Closed walks for free fermions on an infinite decorated chain of four sites per cell

Each site has one fermion mode, and the number of particles is free. H is the sum of h over all shifts of the site numbers by multiples of 4. Enclose the ground-state energy per cell, e₀, for
  (a) h = (−c₁†c₃ + c₁†c₄ − c₂†c₃ − c₂†c₅ + c₂†c₆ − c₃†c₄ + c₃†c₆ + h.c.)
  (b) h = (−c₁†c₃ + c₁†c₄ − 2c₂†c₃ − c₂†c₅ + c₂†c₆ + c₃†c₄ + c₃†c₆ + h.c.) + c₁†c₁ + c₂†c₂
  (c) h = (c₁†c₃ − 2c₁†c₄ − c₂†c₃ − c₂†c₅ − 2c₂†c₆ − c₃†c₄ − c₃†c₆ + h.c.)

Bounds, including intermediate ones, are rounded outwards (lower ones down, upper ones up). Percentages come from the rounded numbers as printed.

(a) Let T be the one-particle matrix, with traces per cell. Filling its negative levels gives e₀ = (tr T − S)/2, with S = tr |T|. S is bounded through the traces of powers of T, which are sums over closed walks. Here tr T = 0. Applied to each site's unit vector, T, T² and T³ give the nonzero amplitudes (with × marking repeats)
  site 1: {−1 ×2, 1}, {−1 ×4, 1 ×2, 3}, {−6, −5, −1 ×5, 1 ×7, 2, 4}
  site 2: {−1 ×2, 1 ×3}, {−1 ×7, 1 ×5, 5}, {−7, −6, −4, −2, −1 ×8, 1 ×5, 3, 8 ×3}
  site 3: {−1 ×3, 1}, {−1 ×6, 1 ×3, 4}, {−7, −5 ×2, −2, −1 ×2, 1 ×6, 2, 3, 8}
  site 4: {−1, 1}, {−1 ×3, 1 ×2, 2}, {−5, −1 ×5, 1 ×2, 2 ×2, 4}
Their squared norms add up to tr T² = 3 + 5 + 4 + 2 = 14, tr T⁴ = 15 + 37 + 25 + 9 = 86 and tr T⁶ = 93 + 319 + 188 + 56 = 656. By Hölder's inequality, √((tr T²)³/tr T⁴) ≤ S ≤ √(n tr T²) for n sites. That is √(14³/86) ≤ S ≤ √(4·14), or 5.6486 ≤ S ≤ 7.4834.

By the rows' sums of absolute values, every level has a size x between 0 and 5. Sum over the levels a polynomial that is nonnegative there, and whose only odd power is x:
  (x − 2)²(5 − x)(x + 9) = −x⁴ + 57x² − 196x + 180, so S ≤ (−86 + 57·14 + 180·4)/196 = 358/49 ≤ 7.3062
  (x² − 4x + 3)²(x² + 8x + 19) = x⁶ − 23x⁴ + 235x² − 384x + 171, so S ≤ (656 − 23·86 + 235·14 + 171·4)/384 = 221/32 ≤ 6.9063
  x(2x − 5)²(5 − x)(8x² + 80x + 225) = −32x⁶ + 1300x⁴ − 18125x² + 28125x, so S ≥ (32·656 − 1300·86 + 18125·14)/28125 ≥ 5.7934
Finally, e₀ = −S/2.

Hence −3.4532 ≤ e₀ ≤ −2.8967, a gap of 19% of the upper bound's depth below the spectrum's mean (at 0). A grid of wavevectors gives −3.324 (uncertified).

(b) Here tr T = 2. Applied to each site's unit vector, T, T² and T³ give the nonzero amplitudes
  site 1: {−1 ×2, 1 ×2}, {−2, −1 ×3, 1, 2, 4}, {−11, −7, −1 ×7, 1 ×2, 2 ×2, 4, 5, 6}
  site 2: {−2, −1, 1 ×4}, {−2 ×2, −1 ×6, 1 ×5, 9}, {−21, −11, −3, −2 ×2, −1 ×5, 1 ×4, 2, 11, 12 ×3}
  site 3: {−2, −1, 1 ×2}, {−2 ×2, −1 ×5, 1, 2, 7}, {−21, −7, −2 ×2, −1 ×5, 1 ×3, 2 ×2, 5, 7, 11}
  site 4: {1 ×2}, {−2, −1 ×2, 1, 2}, {−3, −2 ×2, −1 ×4, 1, 2, 4, 7}
So tr T² = 4 + 9 + 7 + 2 = 22, tr T⁴ = 28 + 100 + 67 + 11 = 206 and tr T⁶ = 264 + 1145 + 709 + 91 = 2209. By Hölder's inequality, √(22³/206) ≤ S ≤ √(4·22), or 7.1895 ≤ S ≤ 9.3809.

Now x ≤ 7:
  (x − 2)²(7 − x)(x + 11) = −x⁴ + 89x² − 324x + 308, so S ≤ (−206 + 89·22 + 308·4)/324 = 746/81 ≤ 9.2099
  (x² − 5x + 5)²(x² + 10x + 30) = x⁶ − 35x⁴ + 575x² − 1250x + 750, so S ≤ (2209 − 35·206 + 575·22 + 750·4)/1250 = 8.5192
  x(x − 3)²(7 − x)(13x² + 169x + 600) = −13x⁶ + 934x⁴ − 19953x² + 37800x, so S ≥ (13·2209 − 934·206 + 19953·22)/37800 ≥ 7.2825
Finally, e₀ = (2 − S)/2.

Hence −3.2596 ≤ e₀ ≤ −2.6412, a gap of 17% of the upper bound's depth below the spectrum's mean (at 1). A grid of wavevectors gives −3.130.

(c) Here tr T = 0. Applied to each site's unit vector, T, T² and T³ give the nonzero amplitudes
  site 1: {−2, −1, 1}, {−1 ×2, 1 ×3, 2 ×2, 6}, {−14 ×2, −4 ×2, −2 ×2, −1 ×7, 1 ×3, 2, 4, 7}
  site 2: {−2 ×2, −1 ×3}, {−1, 1 ×6, 2 ×5, 4 ×2, 11}, {−35 ×2, −14 ×2, −12, −8 ×3, −7, −5, −4 ×5, −3 ×2, −2 ×2, −1 ×3, 2}
  site 3: {−1 ×3, 1}, {−2, 1 ×5, 2 ×4, 4}, {−14, −12, −8, −7, −5, −4, −3 ×3, −2 ×4, −1 ×4, 1, 7}
  site 4: {−2, −1}, {−2, −1, 1 ×2, 2, 5}, {−14, −8, −4 ×2, −3, −2 ×2, −1 ×4, 4}
So tr T² = 6 + 11 + 4 + 5 = 26, tr T⁴ = 49 + 180 + 41 + 36 = 306 and tr T⁶ = 511 + 3365 + 591 + 329 = 4796. By Hölder's inequality, √(26³/306) ≤ S ≤ √(4·26), or 7.5787 ≤ S ≤ 10.1981.

Now x ≤ 7:
  (2x − 5)²(7 − x)(x + 12) = −4x⁴ + 411x² − 1805x + 2100, so S ≤ (−4·306 + 411·26 + 2100·4)/1805 ≤ 9.8959
  (x² − 6x + 8)²(x² + 12x + 44) = x⁶ − 48x⁴ + 1200x² − 3456x + 2816, so S ≤ (4796 − 48·306 + 1200·26 + 2816·4)/3456 = 8143/864 ≤ 9.4248
Finally, e₀ = −S/2.

Hence −4.7124 ≤ e₀ ≤ −3.7893, a gap of 24% of the upper bound's depth below the spectrum's mean (at 0). A grid of wavevectors gives −4.499.